A renormalized lower bound for the spin-½ XXZ chain with a three-spin term

Each site n ∈ ℤ has a spin Sₙ of length ½ (ħ = 1), and

H = Σₙ [SˣₙSˣₙ₊₁ + SʸₙSʸₙ₊₁ + 0.25 SᶻₙSᶻₙ₊₁ + 3 (SˣₙSᶻₙ₊₁Sˣₙ₊₂ + SʸₙSᶻₙ₊₁Sʸₙ₊₂)].

Bound the ground-state energy per site, e, by consistent marginals that a matrix-product tensor compresses.

Bounds are rounded outwards (lower ones down, upper ones up). Gaps come from the printed numbers.

Turning every second spin by π about z makes the summand −SˣₙSˣₙ₊₁ − SʸₙSʸₙ₊₁ + 0.25 SᶻₙSᶻₙ₊₁ + 3 (SˣₙSᶻₙ₊₁Sˣₙ₊₂ + SʸₙSᶻₙ₊₁Sʸₙ₊₂), and all below is in that frame. Take the matrix-product state with A(↑) = [[4, −3], [3, 0]] and A(↓) = [[6, 2], [−2, 3]]. On the entries 11, 12, 22 of a symmetric M, its transfer map M → ΣAMAᵀ is [[52, 0, 13], [0, 5, 6], [13, −12, 9]], with leading eigenvalue 55.52. Contracting with the left and right fixed points [[0.787, −0.025], [−0.025, 0.213]] and [[0.787, 0.025], [0.025, 0.213]] (shown rounded) gives ⟨SˣₙSˣₙ₊₁⟩ = 0.1466, ⟨SʸₙSʸₙ₊₁⟩ = 0.1191, ⟨SᶻₙSᶻₙ₊₁⟩ = −0.0393, ⟨SˣₙSᶻₙ₊₁Sˣₙ₊₂⟩ = −0.0542 and ⟨SʸₙSᶻₙ₊₁Sʸₙ₊₂⟩ = −0.0139, so e ≤ −0.479. Bond dimension χ = 48 gives e ≤ −0.537. The best product state found has −0.327, which puts the correlation energy at about 0.210. Gaps to −0.537, in brackets below, are fractions of that.

Minimizing the energy over density matrices of a window whose left and right marginals agree gives e ≥ −0.858 on 3 sites (153%), −0.75001 on 4 (101%), −0.617 on 5 (38%), −0.601 on 6 (30%), −0.599 on 7 (30%) and −0.567 on 8 (14%), the last in 13 s.

Beyond six sites, keep only ω = (1⊗W⊗1)ρ(1⊗W⊗1)ᵀ, of side 4χ², where W sends the inner spins to the product of their matrices: ↑↑ → [[7, −12], [12, −9]], ↑↓ → [[30, −1], [18, 6]], ↓↑ → [[30, −18], [1, 6]], ↓↓ → [[32, 18], [−18, 5]], and so on. If R and L multiply in one more spin's matrix on the right and on the left, the next length's ω′ ⪰ 0 has tr_right ω′ = (1⊗R)ω(1⊗R)ᵀ and tr_left ω′ = (L⊗1)ω(L⊗1)ᵀ. The state is also averaged over the rotation by π about z, which the six-site ρ must respect. The true state meets all these conditions whatever the tensor, so each entry below is a lower bound on e. A column ends when it stalls, closes the gap or grows costly.

sites | side of ρ | the tensor above | a χ = 3 tensor with energy −0.489 | a χ = 4 tensor with energy −0.512
8 | 256 | −0.588 (24%), 0.1 s | −0.576 (19%), 0.3 s | −0.570 (16%), 3 s
12 | 4096 | −0.587 (24%), 0.2 s | −0.574 (18%), 1 s | −0.564 (13%), 12 s
16 | 65536 | not run | −0.574 (18%), 2 s | −0.561 (11%), 20 s
24 | 2²⁴ | not run | not run | −0.561 (11%), 53 s

Compression leaves a gap of 0.024 at best in this table, 1.3 times smaller than the 0.030 of eight full sites. A random χ = 2 tensor gives −0.599 (30%) on 12 sites. Altogether −0.561 ≤ e ≤ −0.537. The lower bound comes from the table's entry for 24 sites and χ = 4, and the upper from the state with χ = 48, by separate certificates that are not printed.

uncertified mean, in the turned frame | optimum on 24 sites, χ = 4 | a trial state of large χ
SˣₙSˣₙ₊₁ | 0.0596 | 0.0653
SʸₙSʸₙ₊₁ | 0.0566 | 0.0640
SᶻₙSᶻₙ₊₁ | −0.0163 | −0.0195
SˣₙSᶻₙ₊₁Sˣₙ₊₂ | −0.0702 | −0.0716
SʸₙSᶻₙ₊₁Sʸₙ₊₂ | −0.0765 | −0.0627